Diamagnetism and the Landau bound combined

(a) A particle in the plane has H = Π² + V, where Π = p − A and ħ = 2m = 1. The field curl A is B = 6r², and V = r⁴. Enclose its lowest energy E₀ over all angular momenta.
(b) As in (a), with V = 2r⁴.

Bounds are rounded outwards (lower ones down, upper ones up). Gaps and percentages come from the rounded numbers as printed.

(a) As [Π₁, Π₂] = iB, Π² − B is a square. By the diamagnetic inequality also Π² ≥ div W − W² for any radial field W, with div W = W′ + W/r. Mixing them in shares θ and 1 − θ gives H ≥ U = V + θB + (1 − θ)(div W − W²).

θ = 1 has U = r⁴ + 6r², and so E₀ ≥ 0.

θ = 0 with W = r²/5 + 6r/5 has
  U = r⁴ + (−r⁴/25 − 12r³/25 − 36r²/25 + 3r/5 + 12/5) = 24r⁴/25 − 12r³/25 − 36r²/25 + 3r/5 + 12/5
  U − 2 = 24r⁴/25 − 12r³/25 − 36r²/25 + 3r/5 + 2/5 = (r − 1)²(24r²/25 + 7r/5 + 2/5) + r³/25 ≥ 0
so E₀ ≥ 2.

θ = 1/3 with W = r²/4 + 2r has
  U = r⁴ + (1/3)·6r² + (2/3)(−r⁴/16 − r³ − 4r² + 3r/4 + 4) = 23r⁴/24 − 2r³/3 − 2r²/3 + r/2 + 8/3
  U − 8/3 = 23r⁴/24 − 2r³/3 − 2r²/3 + r/2 = r(r − 2/3)²(23r/24 + 83/504) + (25/56)r(r − 44/45)² ≥ 0
so E₀ ≥ 8/3 > 2.666.

Upper bound. Take A azimuthal, of size 3r³/2. Radial states see the potential 9r⁶/4 + r⁴. Take ψ = (1 + 4r²/3)φ with φ = e^(−2r²), so that ψ′/φ = −16r³/3 − 4r/3. Averaging over the normalized φ², ⟨rⁿ⁺²⟩/⟨rⁿ⟩ = (n + 2)/8, so ⟨r²⟩ = 1/4, ⟨r⁴⟩ = 1/8, ⟨r⁶⟩ = 3/32, ⟨r⁸⟩ = 3/32 and ⟨r¹⁰⟩ = 15/128. Then
  norm = ⟨16r⁴/9 + 8r²/3 + 1⟩ = 2/9 + 2/3 + 1 = 17/9
  kinetic = ⟨256r⁶/9 + 128r⁴/9 + 16r²/9⟩ = 8/3 + 16/9 + 4/9 = 44/9
  potential = ⟨4r¹⁰ + 70r⁸/9 + 59r⁶/12 + r⁴⟩ = 15/32 + 35/48 + 59/128 + 1/8 = 685/384
and E₀ ≤ (44/9 + 685/384)/(17/9) = 7687/2176 < 3.533.

So 2.666 ≤ E₀ ≤ 3.533, a gap of 27% of ⟨Π²⟩ (3.22). Numerically (uncertified) E₀ ≈ 3.5108. On the same scale the lower bounds 0.000, 2.000 and 2.666 miss it by 109%, 47% and 26%, and the upper by 0.69%.

(b) θ = 1 has U = 2r⁴ + 6r², and so E₀ ≥ 0.

θ = 0 with W = r²/3 + 4r/3 has
  U = 2r⁴ + (−r⁴/9 − 8r³/9 − 16r²/9 + r + 8/3) = 17r⁴/9 − 8r³/9 − 16r²/9 + r + 8/3
  U − 21/8 = 17r⁴/9 − 8r³/9 − 16r²/9 + r + 1/24 = (r − 3/4)²(17r²/9 + 35r/18 + 2/27) + r²/432 + 5r/288 ≥ 0
so E₀ ≥ 21/8 = 2.625.

θ = 1/3 with W = r²/2 + 9r/4 has
  U = 2r⁴ + (1/3)·6r² + (2/3)(−r⁴/4 − 9r³/4 − 81r²/16 + 3r/2 + 9/2) = 11r⁴/6 − 3r³/2 − 11r²/8 + r + 3
  U − 17/6 = 11r⁴/6 − 3r³/2 − 11r²/8 + r + 1/6 = (r − 7/8)²(11r²/6 + 41r/24 + 27/128) + 47r/768 + 127/24576 ≥ 0
so E₀ ≥ 17/6 > 2.833.

Upper bound. Take A azimuthal, of size 3r³/2. Radial states see the potential 9r⁶/4 + 2r⁴. Take ψ = (1 + r²)φ with φ = e^(−2r²), so that ψ′/φ = −4r³ − 2r. Averaging over the normalized φ², ⟨rⁿ⁺²⟩/⟨rⁿ⟩ = (n + 2)/8, so ⟨r²⟩ = 1/4, ⟨r⁴⟩ = 1/8, ⟨r⁶⟩ = 3/32, ⟨r⁸⟩ = 3/32 and ⟨r¹⁰⟩ = 15/128. Then
  norm = ⟨r⁴ + 2r² + 1⟩ = 1/8 + 1/2 + 1 = 13/8
  kinetic = ⟨16r⁶ + 16r⁴ + 4r²⟩ = 3/2 + 2 + 1 = 9/2
  potential = ⟨9r¹⁰/4 + 13r⁸/2 + 25r⁶/4 + 2r⁴⟩ = 135/512 + 39/64 + 75/128 + 1/4 = 875/512
and E₀ ≤ (9/2 + 875/512)/(13/8) = 3179/832 < 3.821.

So 2.833 ≤ E₀ ≤ 3.821, a gap of 30% of ⟨Π²⟩ (3.26). Numerically (uncertified) E₀ ≈ 3.7882. On the same scale the lower bounds 0.000, 2.625 and 2.833 miss it by 116%, 36% and 29%, and the upper by 1.0%.